N-representability conditions along a potential curve: starting from one C–C σ bond and two C–H σ bonds of the molecule BC(B=O)=CC with its C5–C6 bond stretched to 1.70 Å

We compare three geometries.
A. The molecule C₃H₆B₂O (SMILES BC(B=O)=CC, with its heavy atoms numbered from the left), with its C5–C6 bond stretched from 1.49 to 1.70 Å. Bond lengths in Å: C6–H10, C6–H11 1.09.
B. The molecule C₃H₆B₂O, with its C5–C6 bond stretched from 1.49 to 2.35 Å. Bond lengths in Å: C6–H10, C6–H11 1.09.
C. The molecule C₃H₆B₂O, with its C5–C6 bond stretched from 1.49 to 3.40 Å. Bond lengths in Å: C6–H10, C6–H11 1.09.

We keep 6 electrons in 6 atom-centred combinations of RHF/6-31G orbitals, and freeze the other 36. They are 1 = sp(C6→H10), 2 = s(H10), 3 = sp(C6→H11), 4 = s(H11), 5 = sp(C5→C6), 6 = sp(C6→C5). At C, 6 = p(C6→C5).

H = Σ h_pq E_pq + ½ Σ (pq|rs)(E_pq E_rs − δ_qr E_ps), where E_pq = a_p†a_q + b_p†b_q, and a and b annihilate up and down electrons. Our bounds are for this finite model, defined by these rounded integrals, with h_pq = h_qp, (pq|rs) = (qp|rs) = (rs|pq) and all others zero. Repulsion integrals under 15 were replaced by their mean field. All energies are in millihartree. H leaves out the nuclear repulsion and the frozen electrons' energy, which change with the geometry, so only the gaps can be compared between geometries. Each integral is given at A/B/C.
h11 = −2887/−2730/−2605, h22 = −2153/−2085/−2004, h33 = −2890/−2730/−2605, h44 = −2151/−2087/−2008, h55 = −2172/−1796/−1498, h66 = −2813/−2619/−2390, h12 = −377/−392/−390, h13 = −97/−144/−138, h14 = −57/−57/−44, h15 = −34/−9/−1, h16 = −80/−37/−4, h23 = −56/−57/−44, h24 = −64/−65/−66, h25 = −45/−23/−7, h26 = −44/13/43, h34 = −369/−388/−387, h35 = −34/−8/−1, h36 = −79/−35/−3, h45 = −47/−23/−7, h46 = −45/17/42, h56 = −324/−91/−33
(11|11) = 784/791/795, (11|22) = 492/492/492, (11|33) = 643/638/635, (11|44) = 374/370/368, (11|55) = 341/261/183, (11|66) = 625/583/549, (22|22) = 829/827/826, (22|33) = 376/372/370, (22|44) = 262/261/262, (22|55) = 244/200/152, (22|66) = 370/355/341, (33|33) = 780/789/793, (33|44) = 487/490/490, (33|55) = 343/261/183, (33|66) = 626/583/549, (44|44) = 819/823/824, (44|55) = 246/201/153, (44|66) = 368/354/340, (55|55) = 778/671/633, (55|66) = 442/323/224, (66|66) = 734/619/537
(13|13) = 68/66/64, (16|16) = 65/60/57, (36|36) = 65/60/56
(11|13) = 29/26/25, (11|14) = 20/22/22, (11|16) = 23/0/0, (11|34) = −22/−20/−19, (11|36) = −22/−23/−22, (11|46) = 17/0/0, (11|56) = 0/−19/−16, (22|12) = 24/24/24, (22|13) = 24/23/22, (22|16) = 17/0/0, (22|23) = −19/−21/−22, (22|26) = −21/−26/−25, (22|36) = −22/−22/−21, (33|12) = −21/−19/−19, (33|13) = 30/28/26, (33|16) = −23/−23/−22, (33|23) = 19/21/22, (33|26) = 18/0/0, (33|36) = 26/0/0, (33|56) = 0/−19/−16, (44|13) = 25/24/23, (44|14) = −19/−21/−22, (44|16) = −22/−22/−21, (44|34) = 25/24/24, (44|36) = 19/0/0, (44|46) = −21/−26/−24, (55|13) = −19/0/0, (55|16) = 24/20/0, (55|36) = 24/20/0, (66|12) = −19/0/0, (66|13) = −18/0/0, (66|14) = 17/15/0, (66|16) = 28/24/16, (66|23) = 17/15/0, (66|26) = 19/15/0, (66|34) = −19/0/0, (66|36) = 29/24/16, (66|46) = 18/0/0
(16|36) = 0/0/18

We want one set of conditions that bounds the energy E of the lowest singlet well at all three geometries. Which are needed where? The variational 2-RDM (two-electron reduced density matrix) lower bound, or bootstrap, is a semidefinite program. Its unknowns are the one- and two-body moments (expectation values), and it minimizes ⟨H⟩ under conditions that the true state meets. The moments that it finds, the minimizer, need not be those of any state. They can be taken real, and averaged over spin rotations. We start with the sum rules ⟨N⟩ = 6, ⟨E_pq N⟩ = 6⟨E_pq⟩ and ⟨S²⟩ = 0, and with ⟨O†O⟩ ≥ 0 for every O that removes two electrons (the P condition), adds two (Q) or moves one (G). At each step we try further conditions, going on to larger ones, up to a limit, if none gains much. We shortlist them by their results, and from that list keep the cheapest that lowers the largest gap at least half as much as the best.

For orbital 1, say, α1 = a1†a1, β1 = b1†b1, α1′ = 1 − α1, n1 = E11, m1 = 2 − n1, q1 = n1 − 1, S1 is its spin, and s1 projects on single occupation. Numbers are computed in floating point unless they are called proved. Proved bounds are rounded outwards. Unproved energies and gains can be off by 1 in their last digit, as we round them so that they add up. Working uses the printed numbers, an expectation value given without working uses the unrounded moments, and a 0 may be a small number rounded.

The upper bounds come from trial states. Their main configurations are given as the number of electrons in each orbital, with their weights rounded down.
At A, the lowest singlet eigenvector is at −10786.835, with 111111 21.1%, 201111 9.7%, 112011 9.6%, 111120 7.0%, 111102 5.9%, 021111 5.1%.
At B, the lowest singlet eigenvector is at −9877.120, with 111111 25.8%, 201111 11.6%, 112011 11.4%, 110211 6.4%, 021111 6.3%, 111120 5.3%.
At C, the lowest singlet eigenvector is at −9282.597, with 111111 29.8%, 201111 13.1%, 112011 12.9%, 110211 7.4%, 021111 7.3%, 202011 5.1%.

Step 1. P, Q and G leave gaps of 4.097, 5.244 and 6.498.

We look at A. We show a few of the moments, rounded, in units of 10⁻⁴. We mostly pick ones that differ a lot from the trial state's, or that a test below depends on.
moment | meaning | trial state | minimizer
S1·S6 | spin correlation of sp(C6→H10) and sp(C6→C5) | 139 | 173
S2·S5 | spin correlation of s(H10) and sp(C5→C6) | 138 | 172
S3·S6 | spin correlation of sp(C6→H11) and sp(C6→C5) | 142 | 176
S4·S5 | spin correlation of s(H11) and sp(C5→C6) | 142 | 176
S5·S6 | spin correlation of sp(C5→C6) and sp(C6→C5) | −4590 | −4643
E61² | a pair from sp(C6→H10) to sp(C6→C5) | −60 | −109
E63² | a pair from sp(C6→H11) to sp(C6→C5) | −61 | −105
Against the trial state, the minimizer changes the terms of H that move no electrons by −7.06. Among the others, it saves most on moving a pair from sp(C6→H10) to sp(C6→C5) (−0.32), then a pair from sp(C6→H11) to sp(C6→C5) (−0.28), then a pair from sp(C6→H10) to sp(C6→H11) (−0.25).

To find the numbered tests, we scan thousands of simple inequalities at the minimizer, and pick a few that it breaks, favouring short ones with a large estimated gain.

Erdahl's T1 condition is ⟨O†O + OO†⟩ ≥ 0 for any sum O of products of three annihilators. The three-body terms cancel.
(1) This tests the amplitude for moving two electrons from sp(C6→H10) and sp(C5→C6) to s(H10) and sp(C6→C5) with the T1 operators u = b1a5a6, v = a1b5a6 and w = a2a6b6, writing (u,v) for ⟨u†v + vu†⟩.
(u,u) = ⟨β1α5α6 + β1′α5′α6′⟩ = ⟨¼ + ¼ q1q5 + ¼ q1q6 + ¼ q5q6 − ⅓ S1·S5 − ⅓ S1·S6 + ⅓ S5·S6⟩ = 2500 + ¼(251) + ¼(−254) + ¼(−3803) − ⅓(−173) − ⅓(173) + ⅓(−4643) ≈ 0.8
(v,v) = ⟨α1β5α6 + α1′β5′α6′⟩ = ⟨¼ + ¼ q1q5 + ¼ q1q6 + ¼ q5q6 − ⅓ S1·S5 + ⅓ S1·S6 − ⅓ S5·S6⟩ = 2500 + ¼(251) + ¼(−254) + ¼(−3803) − ⅓(−173) + ⅓(173) − ⅓(−4643) = 3211.5
(w,w) = ⟨α2α6β6 + α2′α6′β6′⟩ = ⟨½ − ½ s6 + ½ q2q6⟩ = 5000 − ½(6193) + ½(253) = 2030
(u,v) = ⟨−a1†b5†b1a5⟩ = ⟨⅔ S1·S5⟩ = ⅔(−173) ≈ −115
(u,w) = ⟨a2†b6†b1a5⟩ = ⟨⅙ E21E65 + ⅓ E61E25⟩ = ⅙(9753) + ⅓(−4654) ≈ 74
(v,w) = ⟨−a2†b6†b5a1⟩ = ⟨−⅓ E21E65 − ⅙ E61E25⟩ = −⅓(9753) − ⅙(−4654) ≈ −2475
For O = 10u + v + w, (O,O) = 100(0.8) + 3211.5 + 2030 + 20(−115) + 20(74) + 2(−2475) = −448.5, which is impossible. The trial state gives 490. Mixing in 448.5/938.5 ≈ 48% of the trial state would repair it, so alone it can close at most that much of the gap.

We look at B.
moment | meaning | trial state | minimizer
S1·S6 | spin correlation of sp(C6→H10) and sp(C6→C5) | 209 | 299
S3·S4 | spin correlation of sp(C6→H11) and s(H11) | −4373 | −4448
S3·S6 | spin correlation of sp(C6→H11) and sp(C6→C5) | 207 | 300
E31² | a pair from sp(C6→H10) to sp(C6→H11) | −52 | −96
E61² | a pair from sp(C6→H10) to sp(C6→C5) | −51 | −78
Against the trial state, the minimizer changes the terms of H that move no electrons by −10.37. Among the others, it saves most on moving a pair from sp(C6→H10) to sp(C6→H11) (−0.29), then a pair from sp(C6→H10) to sp(C6→C5) (−0.16), then an electron from sp(C6→H10) to s(H11) (−0.15).

(2) This tests the amplitude for moving two electrons from sp(C6→H11) and sp(C5→C6) to s(H11) and sp(C6→C5) with the T1 operators u = a3a4b6, v = a3b4a6 and w = a3b3a5.
(u,u) = ⟨α3α4β6 + α3′α4′β6′⟩ = ⟨¼ + ¼ q3q4 + ¼ q3q6 + ¼ q4q6 + ⅓ S3·S4 − ⅓ S3·S6 − ⅓ S4·S6⟩ = 0
(v,v) = ⟨α3β4α6 + α3′β4′α6′⟩ = ⟨¼ + ¼ q3q4 + ¼ q3q6 + ¼ q4q6 − ⅓ S3·S4 + ⅓ S3·S6 − ⅓ S4·S6⟩ = 3165
(w,w) = ⟨α3β3α5 + α3′β3′α5′⟩ = ⟨½ − ½ s3 + ½ q3q5⟩ = 2179
(u,v) = ⟨−a4†b6†b4a6⟩ = ⟨⅔ S4·S6⟩ = −199
(u,w) = ⟨−a4†b6†b3a5⟩ = ⟨−⅙ E43E65 − ⅓ E63E45⟩ = −92
(v,w) = ⟨a6†b4†b3a5⟩ = ⟨⅓ E43E65 + ⅙ E63E45⟩ = 2230
For O = 19u + 2v − w, (O,O) = 361(0) + 4(3165) + 2179 + 76(−199) − 38(−92) − 4(2230) = −5709, which is impossible. The trial state gives 2082. So alone it can close at most 5709/7791 ≈ 73% of the gap.

We look at C.
moment | meaning | trial state | minimizer
S1·S2 | spin correlation of sp(C6→H10) and s(H10) | −4356 | −4445
S1·S6 | spin correlation of sp(C6→H10) and p(C6→C5) | 260 | 405
S3·S6 | spin correlation of sp(C6→H11) and p(C6→C5) | 260 | 406
E31 | an electron from sp(C6→H10) to sp(C6→H11) | −51 | −67
E31² | a pair from sp(C6→H10) to sp(C6→H11) | −53 | −87
Against the trial state, the minimizer changes the terms of H that move no electrons by −11.74. Among the others, it saves most on moving an electron from sp(C6→H10) to sp(C6→H11) (−0.46), then a pair from sp(C6→H10) to sp(C6→H11) (−0.22), then a pair from sp(C6→H10) to p(C6→C5) (−0.16).

(3) This tests the spins and occupations of sp(C6→H10), s(H10) and p(C6→C5) with the T1 operators u = a1a2b6, v = a1a2b2 and w = a1b2a6.
(u,u) = ⟨α1α2β6 + α1′α2′β6′⟩ = ⟨¼ + ¼ q1q2 + ¼ q1q6 + ¼ q2q6 + ⅓ S1·S2 − ⅓ S1·S6 − ⅓ S2·S6⟩ = 2
(v,v) = ⟨α1α2β2 + α1′α2′β2′⟩ = ⟨½ − ½ s2 + ½ q1q2⟩ = 7
(w,w) = ⟨α1β2α6 + α1′β2′α6′⟩ = ⟨¼ + ¼ q1q2 + ¼ q1q6 + ¼ q2q6 − ⅓ S1·S2 + ⅓ S1·S6 − ⅓ S2·S6⟩ = 3236
(u,v) = ⟨−b6†b2 + b6†b2α1 + b6†b2α2⟩ = ⟨⅓ E62 − ½ E62m2 + ⅓ E62q1 + ⅙ E12E61⟩ = −15
(u,w) = ⟨−a2†b6†b2a6⟩ = ⟨⅔ S2·S6⟩ = −273
(v,w) = ⟨a6†a2 − a6†a2α1 − a6†a2β2⟩ = ⟨−⅙ E62 + ½ E62m2 − ⅙ E62q1 + ⅙ E12E61⟩ = 66
For O = 12u + 3v + w, (O,O) = 144(2) + 9(7) + 3236 + 72(−15) + 24(−273) + 6(66) = −3649, which is impossible. The trial state gives 1194. So alone it can close at most 3649/4843 ≈ 75% of the gap.

T2 is like T1, but for products of a creator followed by two annihilators. Three sets in braces give the orbitals for each of O's three factors. Doublet or quartet limits O to that spin. We can ask that a few orbitals have a positive reduced density matrix, with only the electron numbers and spins that the other orbitals can complete. Its higher moments are new unknowns, shared with any other condition on those orbitals.
A condition's cost is its number of Lagrange multipliers: one for an equation or inequality, and r(r + 1)/2 for each spin block with r rows, which makes 2034 for P, Q and G. Its gain is the rise in the bound when we add it and solve again.
To search for good orbitals for a type of condition, we estimate the gains of many choices at one geometry, solve with up to three of the most promising, and list the best at that geometry. Other candidates may just take the orbitals of a numbered test. In all we solve with 17 conditions, and list 11.
condition | cost | gain at A | gain at B | gain at C | largest gap
(1) alone | 1 | 0.169 | 0.016 | 0.000 | 6.498
(2) alone | 1 | 0.011 | 0.349 | 0.586 | 5.912
(3) alone | 1 | 0.000 | 0.102 | 0.489 | 6.009
(1) with any coefficients | 6 | 0.185 | 0.021 | 0.000 | 6.498
T1 on {3}{3,4}{5,6} | 24 | 0.317 | 0.443 | 0.715 | 5.783
density matrix of {1,2,6} | 105 | 0.359 | 0.658 | 1.185 | 5.313
quartet T1 | 210 | 0.118 | 0.072 | 0.226 | 6.272
T2 on {1,2,3,4}†{5}{1,5,6} | 246 | 0.706 | 0.741 | 0.959 | 5.539
T1 on {1,6}{3,6}{2,4,5} | 276 | 1.031 | 1.188 | 1.737 | 4.761
T2 on {2,5,6}†{1,2}{2,6} | 276 | 0.431 | 0.708 | 1.064 | 5.434
quartet T2 on {1,2,3,6}†{1,5,6}{2,5,6} | 300 | 0.887 | 1.134 | 1.556 | 4.942
We keep the density matrix of {1,2,6}, and the gaps become 3.738, 4.586 and 5.313.

Step 2. The largest gap is at C.
moment | meaning | trial state | minimizer
S3·S4 | spin correlation of sp(C6→H11) and s(H11) | −4371 | −4454
S3·S6 | spin correlation of sp(C6→H11) and p(C6→C5) | 260 | 398
S4·S5 | spin correlation of s(H11) and sp(C5→C6) | 236 | 365
E32 | an electron from s(H10) to sp(C6→H11) | 5 | 41
E42 | an electron from s(H10) to s(H11) | 111 | 155

(4) This tests the spins and occupations of sp(C6→H11), s(H11) and p(C6→C5) with the T1 operators u = a3a4b6, v = a3a4b4 and w = b3a4a6.
(u,u) = ⟨α3α4β6 + α3′α4′β6′⟩ = ⟨¼ + ¼ q3q4 + ¼ q3q6 + ¼ q4q6 + ⅓ S3·S4 − ⅓ S3·S6 − ⅓ S4·S6⟩ = 1
(v,v) = ⟨α3α4β4 + α3′α4′β4′⟩ = ⟨½ − ½ s4 + ½ q3q4⟩ = 7
(w,w) = ⟨β3α4α6 + β3′α4′α6′⟩ = ⟨¼ + ¼ q3q4 + ¼ q3q6 + ¼ q4q6 − ⅓ S3·S4 − ⅓ S3·S6 + ⅓ S4·S6⟩ = 2707
(u,v) = ⟨−b6†b4 + b6†b4α3 + b6†b4α4⟩ = ⟨⅓ E64 − ½ E64m4 + ⅓ E64q3 + ⅙ E34E63⟩ = −14
(u,w) = ⟨−a3†b6†b3a6⟩ = ⟨⅔ S3·S6⟩ = 265
(v,w) = ⟨−a6†b3†b4a3⟩ = ⟨−⅙ E64 − ⅙ E64q3 − ⅓ E34E63⟩ = −47
For O = 12u + 3v − w, (O,O) = 144(1) + 9(7) + 2707 + 72(−14) − 24(265) − 6(−47) = −4172, which is impossible. The trial state gives 1119.

Braces limit O to some orbitals.
We solve with 12 conditions, and list 6.
condition | cost | gain at A | gain at B | gain at C | largest gap
T1 on {3,4,6} | 37 | 0.182 | 0.384 | 0.533 | 4.780
quartet T2 on {3,6}†{3,4,5}{4,5,6} | 78 | 0.680 | 0.830 | 0.742 | 4.571
T2 on {3,4,6}†{6}{3,4} | 99 | 0.233 | 0.418 | 0.537 | 4.776
quartet T1 | 210 | 0.160 | 0.134 | 0.186 | 5.127
T1 on {1,4,5}{3,5,6}{3,5,6} | 328 | 1.042 | 1.271 | 1.381 | 3.932
T1 on {5,6}{3,5,6}{2,3,4,5} | 328 | 1.023 | 1.245 | 1.336 | 3.977
We keep quartet T2 on {3,6}†{3,4,5}{4,5,6}, and the gaps become 3.058, 3.756 and 4.571.

Step 3. The largest gap is at C.
moment | meaning | trial state | minimizer
S1·S3 | spin correlation of sp(C6→H10) and sp(C6→H11) | 128 | 197
S2·S4 | spin correlation of s(H10) and s(H11) | 126 | 189
S3·S5 | spin correlation of sp(C6→H11) and sp(C5→C6) | −292 | −368
S4·S6 | spin correlation of s(H11) and p(C6→C5) | −280 | −349
E42 | an electron from s(H10) to s(H11) | 111 | 158

(5) This tests the amplitude for moving two electrons from sp(C6→H10) and s(H10) to sp(C6→H11) and s(H11) with the T1 operators u = a1a2a6 and v = a3a4a6.
(u,u) = ⟨α1α2α6 + α1′α2′α6′⟩ = ⟨¼ + ¼ q1q2 + ¼ q1q6 + ¼ q2q6 + ⅓ S1·S2 + ⅓ S1·S6 + ⅓ S2·S6⟩ = 2500 + ¼(−4038) + ¼(−303) + ¼(247) + ⅓(−4407) + ⅓(272) + ⅓(−294) ≈ 0.2
(v,v) = ⟨α3α4α6 + α3′α4′α6′⟩ = ⟨¼ + ¼ q3q4 + ¼ q3q6 + ¼ q4q6 + ⅓ S3·S4 + ⅓ S3·S6 + ⅓ S4·S6⟩ = 2500 + ¼(−4031) + ¼(−307) + ¼(247) + ⅓(−4410) + ⅓(330) + ⅓(−349) ≈ 0.9
(u,v) = ⟨a3†a4†a2a1⟩ = ⟨⅙ E31E42 − ⅙ E41E32⟩ = ⅙(80) − ⅙(112) ≈ −5.3
For O = u + v, (O,O) = 0.2 + 0.9 + 2(−5.3) = −9.5, which is impossible. The trial state gives 1.8. So alone it can close at most 9.5/11.3 ≈ 84% of the gap.

(6) An odd number of electrons in sp(C6→H11), s(H11) and sp(C5→C6) leaves a net spin. With Y = q3 + q4 − q5 and T = S3 + S4 + S5, Y + 2Tz is odd, so its square is at least 1, and averaging over rotations gives 3Y² + 4T² ≥ 3.
⟨Y²⟩ = ⟨3 − s3 − s4 − s5 + 2 q3q4 − 2 q3q5 − 2 q4q5⟩ = 30000 − 5927 − 5952 − 8607 + 2(−4031) − 2(262) − 2(−257) = 1442
⟨T²⟩ = ⟨¾ s3 + ¾ s4 + ¾ s5 + 2 S3·S4 + 2 S3·S5 + 2 S4·S5⟩ = ¾(5927) + ¾(5952) + ¾(8607) + 2(−4410) + 2(−368) + 2(297) = 6402.5
⟨3Y² + 4T² − 3⟩ = 3(1442) + 4(6402.5) − 30000 = −64, which is impossible. The trial state gives 108.

T2′ extends T2 by letting each of its two squares add its own single annihilators, on any of the same orbitals, to O.
We solve with 33 conditions, and list 11. From a long list like this one we also drop some at random, but never the best of all at that geometry.
condition | cost | gain at A | gain at B | gain at C | largest gap
(5) alone | 1 | 0.020 | 0.023 | 0.081 | 4.490
(6) for every choice of orbitals | 60 | 0.000 | 0.000 | 0.021 | 4.550
density matrix of {3,4,5} | 105 | 0.001 | 0.160 | 0.210 | 4.361
T1 on {1,2,3,4} | 220 | 0.701 | 0.340 | 0.516 | 4.055
T2 on {2,3,4}†{1,2}{2,4} | 276 | 0.318 | 0.064 | 0.046 | 4.525
density matrices of {1,2,5}, {3,4,5} and {3,4,6} | 315 | 0.179 | 0.288 | 0.469 | 4.102
T1 on {1,3}{1,3,4}{2,3,4,6} | 328 | 0.670 | 0.648 | 1.055 | 3.516
T2′ on {1,3,4,5}†{3,6}{4,6} | 819 | 0.016 | 0.061 | 0.317 | 4.254
T1 on {1,2,3,4,6} | 875 | 1.012 | 1.288 | 2.011 | 2.560
T2′ on {1,2,3,4,5,6}†{3,4}{4,6} | 1656 | 0.391 | 0.493 | 0.985 | 3.586
density matrices of {1,2,3,4} and {1,3,4,6} | 1720 | 1.743 | 2.168 | 2.934 | 1.637
We keep T1 on {1,2,3,4,6}, and the gaps become 2.046, 2.468 and 2.560.

Step 4. The largest gap is at C.
moment | meaning | trial state | minimizer
S3·S6 | spin correlation of sp(C6→H11) and p(C6→C5) | 260 | 311
S4·S5 | spin correlation of s(H11) and sp(C5→C6) | 236 | 289
S4·S6 | spin correlation of s(H11) and p(C6→C5) | −280 | −334
E42 | an electron from s(H10) to s(H11) | 111 | 140
E65 | an electron from sp(C5→C6) to p(C6→C5) | 6440 | 6481

We solve with 12 conditions, and list 6.
condition | cost | gain at A | gain at B | gain at C | largest gap
T1 on {1,2,5,6} | 220 | 0.390 | 0.364 | 0.242 | 2.318
T2 on {1,2,5,6}†{1,5}{5,6} | 484 | 0.189 | 0.177 | 0.118 | 2.442
quartet T2 on {1,3,6}†{1,3,5,6}{2,3,4,5,6} | 903 | 0.739 | 0.773 | 0.533 | 2.027
quartet T2 on {2,3,5,6}†{1,4,5,6}{2,3,4,5,6} | 1596 | 0.823 | 0.879 | 0.827 | 1.733
density matrices of {1,2,5,6} and {3,4,5,6} | 1720 | 1.190 | 1.294 | 0.942 | 1.618
T1 on {1,3,6}{1,2,3,5,6}{2,3,4,5,6} | 1960 | 1.332 | 1.197 | 1.075 | 1.485
We keep quartet T2 on {2,3,5,6}†{1,4,5,6}{2,3,4,5,6}, and the gaps become 1.223, 1.589 and 1.733.

Step 5. The largest gap is at C.
moment | meaning | trial state | minimizer
S3·S5 | spin correlation of sp(C6→H11) and sp(C5→C6) | −292 | −334
S4·S5 | spin correlation of s(H11) and sp(C5→C6) | 236 | 274
S4·S6 | spin correlation of s(H11) and p(C6→C5) | −280 | −324
E31 | an electron from sp(C6→H10) to sp(C6→H11) | −51 | −49
E65 | an electron from sp(C5→C6) to p(C6→C5) | 6440 | 6459

We solve with 19 conditions, and list 10.
condition | cost | gain at A | gain at B | gain at C | largest gap
quartet T1 | 210 | 0.043 | 0.030 | 0.026 | 1.707
T1 on {3,4,5,6} | 220 | 0.044 | 0.058 | 0.038 | 1.695
T1 on {1,2,3,5,6} | 875 | 0.229 | 0.159 | 0.098 | 1.635
quartet T2 on {1,2,3,4}†{1,3,4,5,6}{2,3,4,5,6} | 1830 | 0.168 | 0.211 | 0.187 | 1.546
T2 on {3,4,5,6}†{3,4,5}{3,4,5,6} | 2130 | 0.052 | 0.062 | 0.049 | 1.684
all of T1 | 2695 | 0.733 | 0.660 | 0.557 | 1.176
quartet T2 on {1,2,3,4,6}†{1,3,4,5,6}{2,3,4,5,6} | 2850 | 0.386 | 0.416 | 0.374 | 1.359
T2′ on {1,2,3,4,5,6}†{3,4,5}{4,5,6} | 5322 | 0.232 | 0.231 | 0.240 | 1.493
T2′ on {1,2,3,4,6} | 10455 | 0.687 | 0.595 | 0.717 | 1.016
T2 on {1,3,4,5,6}†{4,5,6}{1,2,3,4,5,6} | 11010 | 0.340 | 0.589 | 0.602 | 1.131
We keep all of T1, and the gaps become 0.490, 0.929 and 1.176.

Step 6. The largest gap is at C.
moment | meaning | trial state | minimizer
S3·S5 | spin correlation of sp(C6→H11) and sp(C5→C6) | −292 | −320
S3·S6 | spin correlation of sp(C6→H11) and p(C6→C5) | 260 | 283
S4·S6 | spin correlation of s(H11) and p(C6→C5) | −280 | −307
E31 | an electron from sp(C6→H10) to sp(C6→H11) | −51 | −46
E65 | an electron from sp(C5→C6) to p(C6→C5) | 6440 | 6435

condition | cost | gain at A | gain at B | gain at C | largest gap
quartet T1 | 210 | 0.000 | 0.000 | 0.000 | 1.176
quartet T2 | 4095 | 0.099 | 0.218 | 0.241 | 0.935
T2 on {1,2,3,4,5,6}†{1,2,3,5,6}{1,2,3,5,6} | 13155 | 0.059 | 0.334 | 0.399 | 0.777
We keep quartet T2, and the gaps become 0.391, 0.711 and 0.935.

The non-parallelity error, the largest gap less the smallest, has gone from 2.401 to 0.544. For comparison, P, Q and G would leave 0.509, 1.011 and 1.337 with all of T1 at a cost of 2695, or 0.043, 0.071 and 0.083 with all of T2′ at a cost of 30201.

For the conditions that we kept, the Lagrange multipliers write H as a constant plus terms with nonnegative expectation values (a sum-of-squares certificate, too long to print). Rounding them and the trial states, checking in exact arithmetic and rounding the result outwards proves −10787.226 ≤ E(A) ≤ −10786.834, −9877.831 ≤ E(B) ≤ −9877.119 and −9283.532 ≤ E(C) ≤ −9282.596.
Evaluating the certificate in the trial state shows where the remaining gap at C is, rounded so as to add up: 0.029 in P, 0.148 in Q, 0.229 in G, 0.021 in the density matrix of {1,2,6}, 0.305 in all of T1 and 0.203 in quartet T2. The other conditions have under 0.001 each.